A lower bound on the ²S energy of Fe²¹⁺ from three moments of the distance between electrons

In Fe²¹⁺, N = 5 electrons move around a fixed nucleus of charge Z = 26. In atomic units their nonrelativistic Hamiltonian is H = Σ h_i + Σ 1/r_ij, with h = −½∇² − Z/r and the second sum over the 10 pairs. We bound E, the lowest energy with total spin S = 1/2, orbital angular momentum L = 0 and even parity, in the continuum and not just in a basis set. H conserves those and the z components of S and L, so we fix them all. States and levels of H always mean those of this sector. Working is shown rounded, but the final bounds have been verified in interval arithmetic from the exact integrals. Bounds on E are rounded outwards, and the windows between them come from the printed numbers. Some other working uses unrounded values, so its last digits may not match, and a number printed as zero may only be small.

Shells and pairs
The levels of h are −Z²/2n², which is −338 for the K shell (1s) and −84.5 for the L shell (2s and 2p). Call everything orthogonal to them external, or X. There h ≥ −Z²/18 = −37.6. The lowest occupation of the shells is K²L³, with a one-electron energy of −(11/8)Z² = −929.5. Its only ²S term comes from the configuration 1s² 2s 2p².

The mean of any function of r₁₂ in a pair state is a combination of the direct and exchange radial integrals F^k and G^k of its k-th Legendre component. For Z = 1 these are:
integral | r₁₂ | 1/r₁₂ | 1/r₁₂²
F⁰(1s,1s) | 35/16 | 5/8 | 2/3
F⁰(1s,2s) | 1007/162 | 17/81 | 0.09007
G⁰(1s,2s) | −896/19683 | 16/729 | 512/10935
F⁰(1s,2p) | 2549/486 | 59/243 | 0.08833
G¹(1s,2p) | −896/2187 | 112/2187 | 256/3645
F⁰(2s,2s) | 2167/256 | 77/512 | 4/105
F⁰(2s,2p) | 2001/256 | 83/512 | 17/420
G¹(2s,2p) | −837/256 | 45/512 | 3/56
F⁰(2p,2p) | 1815/256 | 93/512 | 11/210
F²(2p,2p) | −165/256 | 45/512 | 2/21

They scale as 1/Z, Z and Z². Here are the pair states at Z = 26, with the mean number of pairs that the ²S term has in each.
pair | number | integrals | ⟨r₁₂⟩ | ⟨1/r₁₂⟩ | ⟨1/r₁₂²⟩
1s² ¹S | 1 | F⁰ | 0.08413 | 16.25 | 450.7
1s2s ¹S | 1/2 | F⁰ + G⁰ | 0.2373 | 6.027 | 92.54
1s2s ³S | 3/2 | F⁰ − G⁰ | 0.2408 | 4.886 | 29.23
1s2p ¹P° | 1 | F⁰ + (1/3)G¹ | 0.1965 | 6.757 | 75.54
1s2p ³P° | 3 | F⁰ − (1/3)G¹ | 0.2070 | 5.869 | 43.88
2s² ¹S | 0 | F⁰ | 0.3256 | 3.910 | 25.75
2s2p ¹P° | 1/2 | F⁰ + (1/3)G¹ | 0.2587 | 4.977 | 39.43
2s2p ³P° | 3/2 | F⁰ − (1/3)G¹ | 0.3425 | 3.453 | 15.29
2p² ¹S | 1 | F⁰ + (2/5)F² | 0.2628 | 5.637 | 61.16
2p² ³P | 0 | F⁰ − (1/5)F² | 0.2776 | 4.266 | 22.53
2p² ¹D | 0 | F⁰ + (1/25)F² | 0.2717 | 4.814 | 37.98
The pairs 2s² ¹S and 2p² ¹S have the same symmetry. The element between them, −G¹(2s,2p)/√3, is 0.07260 for r₁₂ and −1.319 for 1/r₁₂.

The upper bound
Summed over the pairs, the repulsion is 16.25 + (1/2)·6.027 + (3/2)·4.886 + 6.757 + 3·5.869 + (1/2)·4.977 + (3/2)·3.453 + 5.637 = 64.3, so the hydrogenic state has the energy −865.2. With Z − q in place of Z in its orbitals, it has −(11/8)(Z² − q²) + 2.472(Z − q). That is least at q = 0.899, and gives E ≤ −866.3. Hydrogenic orbitals with the separate charges 25.6 for 1s, 24.6 for 2s and 23.6 for 2p, made orthogonal in order of n, give E ≤ −867.1.

A first lower bound
Bazley's inequality says that 1/r₁₂ ≥ Π(Π r₁₂ Π)⁻¹Π for any projector Π on pair states. For each pair we may choose Π according to where the other electrons are, since that commutes with everything that acts on the pair. Take Π to project on the KK, KL or LL pair states, whichever makes the number of K electrons 2. The resulting Hamiltonian conserves the occupation of the shells. With two K electrons, each pair within the K and L shells keeps a repulsion of 1/⟨r₁₂⟩. The exception is 2s² ¹S with 2p² ¹S, whose 2 × 2 matrix has to be inverted. That gives them 3.273 and 4.055, with −0.9044 between them. All other pairs keep nothing.

In K²L³ the repulsion kept is 11.89 + (1/2)·4.214 + (3/2)·4.152 + 5.090 + 3·4.831 + (1/2)·3.865 + (3/2)·2.919 + 4.055 = 50.2, which gives an energy of −879.3. In K²L²X, the K and L electrons must have spin 0 or 1. Of such terms, 1s² 2s² with 1s² 2p² ¹S keeps the least repulsion, 11.89 + 4.214 + 3·4.152 + 3.273 = 31.8 in 1s² 2s², likewise 35.5 in 1s² 2p², and −0.9 between them. The lower eigenvalue of that matrix is 31.6. In the same way, each other occupation that occurs in the sector has a floor under its energy.
occupation | one-electron energy ≥ | lowest term | repulsion kept | floor
K²L²X | −882.6 | 1s² 2s² with 1s² 2p² ¹S | 31.6 | −850.9
K²LX² | −835.6 | 1s² 2s ²S | 20.2 | −815.4
KL⁴ | −676.0 | – | 0 | −676.0
KL³X | −629.1 | – | 0 | −629.1
KL²X² | −582.1 | – | 0 | −582.1
L⁵ | −422.5 | – | 0 | −422.5
L⁴X | −375.6 | – | 0 | −375.6
L³X² | −328.6 | – | 0 | −328.6
Of the remaining occupations that symmetry doesn't rule out, K²X³ has the lowest floor, −776.8.
Every floor is higher, so E ≥ −879.4.

Spending the spare energy
The other occupations have energy to spare, and we can trade it for more repulsion in the lowest one. Write V = 1/r₁₂, W = Π(Π r₁₂ Π)⁻¹Π and Q = 1 − Π. Bazley's inequality loses Δ = ΠVΠ − W. For any operator Y, expanding (1 − r₁₂Y)†V(1 − r₁₂Y) ≥ 0 gives V ≥ Y + Y† − Y†r₁₂Y. With Y = (1 − τ)W + τVΠ, that is V ≥ ΠVΠ − (1 − τ)²Δ + τ(QVΠ + ΠVQ). The last term takes the pair out of Π, and we remove it by completing a square with any κ > 0:
V ≥ ΠVΠ − (1 − τ)²Δ − τ²σ²/κ − κQ, where σ² = ΠV²Π − (ΠVΠ)².
The best τ is Δκ/(Δκ + σ²), which recovers τΔ. In return, a pair that is outside Π now attracts with strength κ. We use this only where the other electrons' shells are those of K²L³ less a pair in Π, with its own κ and τ for KK, KL and LL pairs, and keep Bazley's inequality elsewhere.

For example, 1s2p ³P° has Δ = 5.869 − 1/0.2070 = 1.04 and σ² = 43.88 − 5.869² = 9.44. For small κ a class of pairs recovers about κΔ²/σ². Summed over the pairs:
pairs | Δ | σ² | Δ²/σ²
KK | 4.36 | 187 | 0.10
KL | 6.79 | 94.3 | 0.49
LL | 2.94 | 40.0 | 0.22

Each other occupation pays for every pair whose removal leaves the same shells as removing a pair from K²L³. Its spare energy, the height of its floor above −879.3, has to cover both that payment and the gain in the bound.
occupation | spare energy | payment
K²L²X | 28.4 | 2κ_KL + 2κ_LL
K²LX² | 63.9 | κ_LL
KL⁴ | 203.3 | 4κ_KK + 6κ_KL
KL³X | 250.3 | κ_KK + 3κ_KL
KL²X² | 297.2 | κ_KL
L⁵ | 456.8 | 10κ_KK
L⁴X | 503.8 | 4κ_KK
L³X² | 550.7 | κ_KK

The occupation with the least to spare for each payment is K²L²X. A unit of its spare energy buys at first 0.49/2 = 0.24 from KL pairs or 0.22/2 = 0.11 from LL pairs. It pays nothing for KK pairs, so only the other occupations limit κ_KK. We optimize the prices in several forms, to two digits, and note which occupation has the least left over.
form | κ_KK | κ_KL | κ_LL | least left over | gain
all equal | 6.2 | 6.2 | 6.2 | K²L²X | 3.6
only KK pairs | 45 | 0 | 0 | L⁵ | 2.2
only KK and KL pairs | 33 | 11 | 0 | KL⁴ | 4.9
only KK and LL pairs | 45 | 0 | 12 | K²L²X | 3.6
all free | 36 | 8.6 | 3 | K²L²X | 5.1

The proof
KK pairs: σ²/κ is 187/36 = 5.18, so take τ = 0.46 ≈ 4.36/(4.36 + 5.18). The loss is 0.54²·4.36 + 0.46²·5.18 = 2.37.
KL pairs: σ²/κ is 94.3/8.6 = 11.0, so take τ = 0.38 ≈ 6.79/(6.79 + 11.0). The loss is 0.62²·6.79 + 0.38²·11.0 = 4.19.
LL pairs: σ²/κ is 40.0/3 = 13.3, so take τ = 0.18 ≈ 2.94/(2.94 + 13.3). The loss is 0.82²·2.94 + 0.18²·13.3 = 2.41.
So K²L³ keeps a repulsion of 64.3 − 9.0 = 55.3, for an energy of −874.2. After paying, the lowest other floors are −850.9 − 2·8.6 − 2·3 = −874.1 for K²L²X, −676.0 − 4·36 − 6·8.6 = −871.6 for KL⁴ and −815.4 − 3 = −818.4 for K²LX².

Result
−874.3 ≤ E ≤ −867.1. The window of 7.2 is 11% of the hydrogenic state's repulsion, where Bazley's inequality alone left 12.3.